Forces and potentials from energy bounds for ¹A′, ³A′ and ³A″ in CHeH⁷⁺ (isosceles triangle with apex angle 90°, R = 0.8 bohr)

Two electrons move in the continuum around fixed nuclei: C and H are each a distance R from He, at an angle of 90°, where R = 0.8. In atomic units Ĥ = h₁ + h₂ + 1/r₁₂, with h = −∇²/2 − 6/r_C − 2/r_He − 1/r_H. Energies omit the nuclear repulsion, 2/0.8 + 12/0.8 + 6/1.1314 ≈ 22.803. The point group is Cs, with C at (0.28, 0, 0), He at (−0.48, −0.25, 0) and H at (−0.73, 0.51, 0). In each of the sectors ¹A′ (totally symmetric), ³A′ and ³A″ (transforming like z), the levels are E₀ ≤ E₁ ≤ …, with each multiplet counted once. What does an enclosure of E₀ prove about the exact state?

Bounds are rounded outwards (lower ones and ρ down, upper ones up), and the factor 2λ + 2c − s is rounded up. Relative widths come from the printed numbers.

Certified lower bounds on the levels of h include −21.419 (1a′), −9.871 (2a′), −7.631 (3a′), −7.424 (1a″), −6.681 (4a′), −4.424 (2a″) and −4.034 (3a″). Their sums bound the levels of Ĥ, as the repulsion is positive. Bazley's projection, 1/r₁₂ ≥ (Q r₁₂ Q)⁻¹ with Q spanned by the pairs of 29 orbitals, restores part of it:

sector | some low configurations without repulsion | Bazley's E₀ ≥ | Bazley's E₁ ≥
¹A′ | (1a′)² −42.838, 1a′ 2a′ −31.290, 1a′ 3a′ −29.050 | −39.523 | −29.809
³A′ | 1a′ 2a′ −31.290, 1a′ 3a′ −29.050, 1a′ 4a′ −28.100 | −29.996 | −27.720
³A″ | 1a′ 1a″ −28.843, 1a′ 2a″ −25.843, 1a′ 3a″ −25.453 | −27.478 | −24.986

A normalized ψ of K correlated Gaussians has λ = ⟨Ĥ⟩ and r = (Ĥ − λ)ψ. Even with half its kinetic energy, h is certified to stay above −42. So with T the electrons' kinetic energy and any s > 0, Ĥ + c ≥ (T + s)/2 for c = 84 + s/2. Given ρ ≤ E₁ and μ ≥ ⟨r|(Ĥ + c)⁻¹|r⟩, the weighted Temple inequality bounds λ − E₀ by ε = μ(ρ + c)/(ρ − λ). Where Bazley's bound on E₀ is closer, ε is the distance to that. The part χ of ψ orthogonal to the exact state lies above ρ and has ⟨χ|Ĥ − E₀|χ⟩ ≤ ε, so ‖χ‖² ≤ b = ε/(ρ − λ) and ⟨χ|T|χ⟩ ≤ τ = 2ε + (2λ + 2c − s)b. By hydrogen's inequality ⟨χ|1/r|χ⟩ ≤ ‖χ‖‖∇χ‖, its 1/r₁₂ is at most √(bτ), and its Σ1/r over both electrons twice that. For an operator A ≥ 0, √⟨A⟩ obeys the triangle inequality, so the exact mean lies between the two values (√⟨ψ|A|ψ⟩ ± √⟨χ|A|χ⟩)², once the larger is divided by 1 − b. Each step is rounded outwards, with μ covering the rounding of λ, and each ± has one more unit in its last digit for the rounding of the root before it.

¹A′ has ρ = −29.809, s = 20 and c = 94. Some smaller bases give:

K | λ | μ | ε | b | τ | √(T in ψ) ± √τ | exact T
16 | −39.2450 | 0.0109 | 0.0742 | 0.00787 | 0.853 | 5.674 ± 0.925 | [22, 44]
32 | −39.24918 | 0.00126 | 0.00857 | 0.000908 | 0.0985 | 5.674 ± 0.315 | [28.7, 36.0]
64 | −39.249663 | 0.000106 | 0.000721 | 7.64×10⁻⁵ | 0.00829 | 5.6736 ± 0.0912 | [31.1, 33.3]

At K = 128 (12 s), λ = −39.2496977 and μ = 9.68×10⁻⁶. Rounding up, ε = 0.0000659, b = 0.0000659/9.4406977 = 6.99×10⁻⁶, τ = 2·0.0000659 + 89.51·6.99×10⁻⁶ = 0.000758 and √(bτ) = 7.28×10⁻⁵.

A | mean in ψ | its root ± √(bound in χ) | exact mean | relative width
T | 32.19010 | 5.6736 ± 0.0277 | [31.87, 32.51] | 2.0%
1/r₁₂ | 3.417429 | 1.84863 ± 0.00855 | [3.385, 3.450] | 1.9%
Σ1/r_C | 11.31944 | 3.3644 ± 0.0122 | [11.23, 11.41] | 1.6%
Σ1/r_He | 2.57384 | 1.6043 ± 0.0122 | [2.534, 2.614] | 3.1%
Σ1/r_H | 1.79288 | 1.3390 ± 0.0122 | [1.760, 1.826] | 3.7%

³A′ has ρ = −27.72, s = 20 and c = 94. Some smaller bases give:

K | λ | μ | ε | b | τ | √(T in ψ) ± √τ | exact T
32 | −29.974 | 0.0111 | 0.022 | 0.00977 | 1.10 | 4.84 ± 1.06 | [14, 36]
64 | −29.9785 | 0.00116 | 0.0175 | 0.00775 | 0.873 | 4.842 ± 0.936 | [15, 34]
128 | −29.97900 | 0.000139 | 0.00408 | 0.00181 | 0.204 | 4.842 ± 0.453 | [19.2, 28.1]

At K = 256 (42 s), λ = −29.979049 and μ = 2.43×10⁻⁵. Rounding up, ε = 0.000713, b = 0.000713/2.259049 = 0.000316, τ = 2·0.000713 + 108.05·0.000316 = 0.0356 and √(bτ) = 0.00336.

A | mean in ψ | its root ± √(bound in χ) | exact mean | relative width
T | 23.4437 | 4.842 ± 0.190 | [21.6, 25.4] | 16%
1/r₁₂ | 1.26976 | 1.1268 ± 0.0581 | [1.14, 1.41] | 21%
Σ1/r_C | 7.46393 | 2.7320 ± 0.0821 | [7.02, 7.93] | 12%
Σ1/r_He | 3.82728 | 1.9563 ± 0.0821 | [3.51, 4.16] | 17%
Σ1/r_H | 2.25439 | 1.5015 ± 0.0821 | [2.01, 2.51] | 22%

³A″ has ρ = −24.986, s = 20 and c = 94. Some smaller bases give:

K | λ | μ | ε | b | τ | √(T in ψ) ± √τ | exact T
32 | −27.4541 | 0.00250 | 0.0239 | 0.00969 | 1.15 | 4.70 ± 1.09 | [13, 34]
64 | −27.4551 | 0.000590 | 0.0165 | 0.00669 | 0.790 | 4.704 ± 0.890 | [14, 32]
128 | −27.45530 | 0.000190 | 0.00532 | 0.00216 | 0.255 | 4.704 ± 0.506 | [17.6, 27.3]

At K = 256 (67 s), λ = −27.45537 and μ = 3.81×10⁻⁵. Rounding up, ε = 0.00107, b = 0.00107/2.46937 = 0.000434, τ = 2·0.00107 + 113.09·0.000434 = 0.0513 and √(bτ) = 0.00472.

A | mean in ψ | its root ± √(bound in χ) | exact mean | relative width
T | 22.1316 | 4.704 ± 0.228 | [20.0, 24.4] | 20%
1/r₁₂ | 1.32017 | 1.1490 ± 0.0689 | [1.16, 1.49] | 25%
Σ1/r_C | 7.39610 | 2.7196 ± 0.0973 | [6.8, 8.0] | 16%
Σ1/r_He | 2.38748 | 1.5451 ± 0.0973 | [2.09, 2.70] | 26%
Σ1/r_H | 1.75552 | 1.3250 ± 0.0973 | [1.50, 2.03] | 30%

The total energy E is E₀ ∈ [λ − ε, λ] plus the centres' own [22.8033, 22.8034]. The virial theorem gives the force on a uniform stretch, −R dE/dR = E + ⟨T⟩:

state | E | E + ⟨T⟩ | dE/dR | the frame tends to
¹A′ | [−16.4465, −16.4462] | [15.4235, 16.0638] | [−20.08, −19.27] | expand
³A′ | [−7.1765, −7.1756] | [14.4235, 18.2244] | [−22.8, −18.0] | expand
³A″ | [−4.6532, −4.6519] | [15.3468, 19.7481] | [−24.7, −19.1] | expand

The exact means are ordered (with chains of overlapping ones in braces) as follows.
T: {³A″, ³A′} < ¹A′
1/r₁₂: {³A′, ³A″} < ¹A′
Σ1/r_C: {³A″, ³A′} < ¹A′
Σ1/r_He: {³A″, ¹A′} < ³A′
Σ1/r_H: {³A″, ¹A′, ³A′}, where ¹A′ lies below ³A′